19 spin-polarized electrons on Haldane's sphere at 2l = 36 with gate-screened repulsion in graphene's n = 1 level

N = 19 spin-polarized electrons share the 37 orbitals of one Landau level on a sphere, a finite shell with l = 18. That is the value 2l = 2 N − 2 of the composite-fermion liquid ν = 1/2 state. With n_m the number of pairs of angular momentum 2l − m (m odd), and Haldane's pseudopotentials V_m as coefficients,
H = 0.3136 n₁ + 0.1299 n₃ + 0.0753 n₅ + 0.052 n₇ + 0.0394 n₉ + 0.0316 n₁₁ + 0.0264 n₁₃ + 0.0228 n₁₅ + 0.0202 n₁₇ + 0.0182 n₁₉ + 0.0167 n₂₁ + 0.0155 n₂₃ + 0.0146 n₂₅ + 0.0139 n₂₇ + 0.0134 n₂₉ + 0.013 n₃₁ + 0.0128 n₃₃ + 0.0126 n₃₅.
These are the rounded values for 1/r − 1/√(r² + 16) (in units of e²/εℓ) in graphene's n = 1 level (equal parts of n = 0 and n = 1), with r the chord in magnetic lengths ℓ and radius √(35/2). There is no neutralizing background. Bound the ground-state energy E.

Bounds are rounded outwards (lower ones down, upper ones up), and the certificate's constant down. Gaps come from the printed numbers, and the shares of the excess are rounded to sum to 100%.

The 18 numbers n_m ≥ 0 sum to 171. Spread evenly over the pair states they give 12.379, the mean energy of all 1.8×10¹⁰ states. The occupations 0111100000001111111110000000011111100 of the L_z orbitals give E ≤ 11.007. An unrestricted determinant (0.6 s) gives E ≤ 10.839. Gaps to the best upper bound are given as shares of the 1.540 gained below that mean.

Minimizing ⟨H⟩ over mean n_m, under conditions that every state obeys, bounds E from below. The rank-k density multipole has the square G_k = 19 + 2 Σ R_k(m) n_m ≥ 0, where the 6j symbol in R_k(m) = 37(−1)^m{18 18 36−m; 18 18 k} makes it a polynomial in x = (36 − m)(37 − m)/684 − 1: R₁ = x, R₂ = (684 x² + x − 228)/455. The 18 holes form h_m = n_m − (1/37) w_m ≥ 0 pairs in a channel of w_m states, so n₁ ≥ 71/37, n₃ ≥ 67/37, n₅ ≥ 63/37 and so on.
With G₁ alone, the minimum 5.367 has n₁₁ ≈ 164.02 and n₁₃ = 342/49, where R₁ ≈ −0.050, −0.193 and G₁ = 0. Dually, with rounded multipliers, every V_m ≥ 0.0334 + 0.0363 R₁, and Σ R_k n_m ≥ −9.5, so E ≥ 171·0.0334 − 9.5·0.0363 ≥ 5.366.
With G₁ and G₂ alone, the minimum 7.049 has n₇ ≈ 114.77, n₉ ≈ 13.93 and n₃₅ ≈ 42.30, where R₂ ≈ −0.389, −0.484, 0.991 and G₁ = G₂ = 0. Dually, again with rounded multipliers, every V_m ≥ 0.0460 + 0.0603 R₁ + 0.0269 R₂, so E ≥ 171·0.0460 − 9.5·0.0872 ≥ 7.037.
With G₁, …, G₃ alone, the minimum 8.547 has n₃ ≈ 9.24, n₅ ≈ 78.36, n₁₉ ≈ 35.56 and n₂₁ ≈ 47.84, where R₃ ≈ −0.302, −0.450, 0.409, 0.293 and G₁ = G₂ = G₃ = 0.
With G₁, …, G₄ alone, the minimum 9.278 has n₃ ≈ 35.34, n₅ ≈ 35.27, n₁₅ ≈ 53.66, n₁₇ ≈ 28.94 and n₃₅ ≈ 17.79, where R₄ ≈ −0.435, −0.218, 0.035, −0.191, 0.971 and G₁ = G₂ = G₃ = G₄ = 0.
Each row gives the bound, and the multipole that its minimum violates most, both from unrounded n_m.
conditions | E ≥ | gap | worst multipole | time
G_k, k ≤ 1 | 5.367 | 355% | G₂ = −150 | <1 ms
G_k, k ≤ 2 | 7.049 | 246% | G₃ = −152 | <1 ms
G_k, k ≤ 3 | 8.547 | 149% | G₄ = −90 | 1 ms
G_k, k ≤ 4 | 9.278 | 101% | G₅ = −71 | 2 ms
G_k, k ≤ 5 | 9.538 | 84% | G₆ = −39 | 2 ms
G_k, k ≤ 6 | 9.646 | 77% | G₁₅ = −39 | 3 ms
G_k, k ≤ 8 | 9.646 | 77% | G₁₅ = −39 | 3 ms
G_k, k ≤ 10 | 9.646 | 77% | G₁₅ = −39 | 4 ms
G_k, k ≤ 12 | 9.646 | 77% | G₁₅ = −39 | 8 ms
G_k, k ≤ 16 | 9.749 | 71% | G₁₇ = −13 | 20 ms
G_k, k ≤ 20 | 9.765 | 70% | G₂₆ = −2.5 | 50 ms
G_k, k ≤ 28 | 9.766 | 70% | G₃₄ = −0.067 | 90 ms
G_k, k ≤ 36 | 9.766 | 70% | all ≥ 0 | 90 ms
all G_k, holes | 9.768 | 70% | all ≥ 0 | 0.1 s
Onsager's choice, subtracting the potential's own multipole expansion, gives 9.637 (gap 78%).

A rounded certificate for the full linear program subtracts
0.07864 G₁ + 0.07311 G₂ + 0.05149 G₃ + 0.02849 G₄ + 0.01131 G₅ + 0.00231 G₆ + 0.0001 G₁₁ + 0.00183 G₁₂ + 0.00481 G₁₃ + 0.00691 G₁₄ + 0.00698 G₁₅ + 0.00523 G₁₆ + 0.00205 G₁₇ + 0.00045 G₂₆ + 0.00119 h₁₉ + 0.00002 h₂₉ + 0.00037 h₃₁
from H, leaving the constant −5.199247 and pair energies ≥ 0.087503. So E ≥ 171·0.087503 − 5.199247 ≥ 9.763. The best trial state's excess of 1.076 over that sits, by unrounded values, in G₃ (23%), G₄ (18%), G₂ (18%), G₅ (10%), G₁ (7%) and G₁₄ (5%), with the other 19% in smaller terms. The unrounded certificate, which isn't printed, proves the stronger 9.768.

For cubic O, O†O + OO† has no three-body part, so it constrains the n_m too. Its positivity for O = a†a†a† (T1: 49 blocks up to 6×6, 90 ms) gives 10.101 (gap 48%). Adding O = a†a†a (T2: 53 blocks up to 18×18, 0.3 s) gives 10.259 (gap 38%). In all, 10.259 ≤ E ≤ 10.839, with the lower bound from the run with T2, whose own certificate isn't printed.

The mean n_m for m ≤ 19 at each optimum, and the structure factor from all the unrounded n_m (uncertified):
m | x | spread evenly | linear program | + T1, T2 | best trial
1 | 0.84 | 18.23 | 2.89 | 7.51 | 11.24
3 | 0.64 | 17.20 | 38.95 | 27.31 | 21.76
5 | 0.45 | 16.18 | 12.10 | 16.99 | 17.73
7 | 0.27 | 15.15 | 2.90 | 10.74 | 12.57
9 | 0.11 | 14.12 | 16.01 | 12.46 | 12.84
11 | −0.05 | 13.09 | 15.35 | 15.40 | 14.63
13 | −0.19 | 12.07 | 23.70 | 15.13 | 14.50
15 | −0.32 | 11.04 | 9.86 | 12.54 | 12.28
17 | −0.44 | 10.01 | 7.43 | 9.34 | 9.49
19 | −0.55 | 8.99 | 0.95 | 7.37 | 7.70
G_k/19 for k = 1, …, 12, linear program: 0, 0, 0, 0, 0, 0, 2.77, 2.70, 0.61, 1.45, 0, 0.
+ T1, T2: 0.00, 0.03, 0.09, 0.19, 0.32, 0.68, 1.88, 1.28, 0.96, 0.71, 0.53, 0.39.
Best trial: 0.05, 0.14, 0.25, 0.37, 0.48, 0.61, 1.41, 0.89, 0.69, 0.65, 0.57, 0.51.

Adding ⟨H⟩ ≤ 10.839 and extremizing each quantity proves that every ground state has 7.45 ≤ ⟨n₁⟩ ≤ 13.76, 10.06 ≤ ⟨n₃⟩ ≤ 28.92, 2.22 ≤ ⟨G₇⟩ ≤ 45.35 and G₁ ≤ 7.83. As L(L + 1) = 342 G₁, its angular momentum is L ≤ 51, out of a possible 171.